Entropy of a four-state model with exclusions up to second neighbours on the square lattice

Each site of the infinite square lattice is in one of the states a, b, c, d. Nearest neighbours must form one of the pairs aa, ab, ac, ad, and diagonal neighbours may not form the pairs ac, bd or dd, in either order. All allowed configurations have weight 1. Bound κ = lim Z^(1/N), where Z sums these weights on a rectangle of N sites with free boundaries. The entropy per site is ln κ.

Bounds are rounded outwards (lower ones down, upper ones up), and the gaps between them come from the printed numbers.

Let λₙ and μₙ be the growth factors of Z per row on an open strip and on a cylinder, with rows of n sites. Building Z column by column instead uses a matrix S that is symmetric, because the weights are mirror symmetric. Rayleigh's principle for S, with half of a strip as trial vector, gives κ^(n−m) ≥ λₙ/λₘ for odd m < n, and tr Sⁿ gives κⁿ ≤ μₙ for even n (Calkin–Wilf).

Each growth factor is the top eigenvalue of a transfer matrix T. Rows equivalent under spatial symmetry form one class, as do those joined by a slash, which continue alike. Entry (i, j) sums the weights of all rows of class j that can follow one of class i. Rows that are forbidden, or that nothing can follow, are left out.

Strip of 1, on a, b/c/d: T = [1 3; 1 0], so λ₁ = (1 + √13)/2 ≈ 2.3028.
Strip of 2, on aa, ab, ac, ad: T = [1 2 0 2; 1 1 1 0; 0 1 1 1; 1 0 1 0] has the characteristic factor x³ − 2x² − 5x + 3, so λ₂ ≈ 3.2534. Closing it changes nothing, so μ₂ = λ₂.
Strip of 3, on aaa, aab, aac, aad, aba, aca, ada, bab, bac, bad/dad, cac, cad: T = [1 2 0 2 1 0 1 1 0 3 0 0; 1 1 0 1 1 0 0 0 0 0 0 0; 0 0 0 0 1 0 1 0 0 0 0 0; 1 1 0 1 0 0 0 0 0 0 0 0; 1 2 2 0 0 0 0 1 2 0 1 0; 0 0 0 0 0 0 0 1 2 3 1 2; 1 0 2 0 0 0 0 0 0 0 1 0; 1 0 0 0 1 1 0 0 0 0 0 0; 0 0 0 0 1 1 0 0 0 0 0 0; 1 0 0 0 0 1 0 0 0 0 0 0; 0 0 0 0 1 1 1 0 0 0 0 0; 0 0 0 0 0 1 0 0 0 0 0 0] maps (36, 18, 7, 13, 25, 15, 12, 15, 8, 10, 10, 3) to (180, 92, 37, 67, 127, 77, 60, 76, 40, 51, 52, 15), so 180/36 ≤ λ₃ ≤ 37/7. Numerically, λ₃ ≈ 5.0725.
Cylinder of 3, on aaa, aab, aad: T = [1 3 3; 1 2 0; 1 0 0] has the characteristic factor x² − 2x − 6, so μ₃ = 1 + √7 ≈ 3.6458.
Cylinder of 4, on aaaa, aaab, aaac, aaad, abab, abac, abad/adad, acac, acad: T = [1 4 0 4 2 0 6 0 0; 1 3 0 1 1 0 0 0 0; 0 0 0 0 1 0 3 0 0; 1 1 0 1 0 0 0 0 0; 1 2 2 0 1 2 0 1 0; 0 0 0 0 1 2 0 1 0; 1 0 2 0 0 0 0 1 0; 0 0 0 0 1 2 3 1 2; 0 0 0 0 0 0 0 1 0] maps (254, 125, 50, 67, 138, 47, 65, 80, 12) to (1688, 834, 333, 446, 916, 312, 434, 531, 80), so 531/80 ≤ μ₄ ≤ 434/65. Numerically, μ₄ ≈ 6.6553.

Each eigenvalue lies between a Rayleigh quotient and the largest ratio (Tv)ᵢ/vᵢ of a positive vector (Collatz–Wielandt), and what follows uses those enclosures unrounded, or the exact values. The table takes the best m, and gives the least gap so far in ln κ over the entropy, Δ ≈ 0.455 per site. The time at n = 5 includes finding μ₅.
n | m | κ ≥ | κ ≤ | gap/Δ | time
2 | 1 | 1.4128 | 1.8038 | 54% | <0.01 s
3 | 1 | 1.4841 | – | 43% | <0.01 s
4 | 3 | 1.5524 | 1.6062 | 7.5% | <0.01 s
5 | 3 | 1.5627 | – | 6.0% | 0.01 s
6 | 5 | 1.5695 | 1.5810 | 1.6% | 0.04 s
7 | 5 | 1.5725 | – | 1.2% | 0.04 s
8 | 7 | 1.5739 | 1.5769 | 0.42% | 2 s
9 | 7 | 1.5748 | – | 0.29% | 1 s

Parity matters here: μ₃^(1/3) = 1.539 is below κ. The trial vector may also weight the states a, b, c, d along each side of the strip: (6, 4, 1, 2) lifts √(λ₃/λ₁) from 1.4841 to 1.5725, and (5, 3, 1, 2) lifts √(λ₅/λ₃) from 1.5627 to 1.5755.

Altogether 1.5755 ≤ κ ≤ 1.5769, so 0.45457 ≤ ln κ ≤ 0.45547. With activities exp(∓0.1) for state a, μ₈ gives κ ≤ 1.4608 and κ ≤ 1.7053. By convexity, with κ ≥ 1.5755, its share ρ of the sites obeys 0.755 ≤ ρ ≤ 0.792.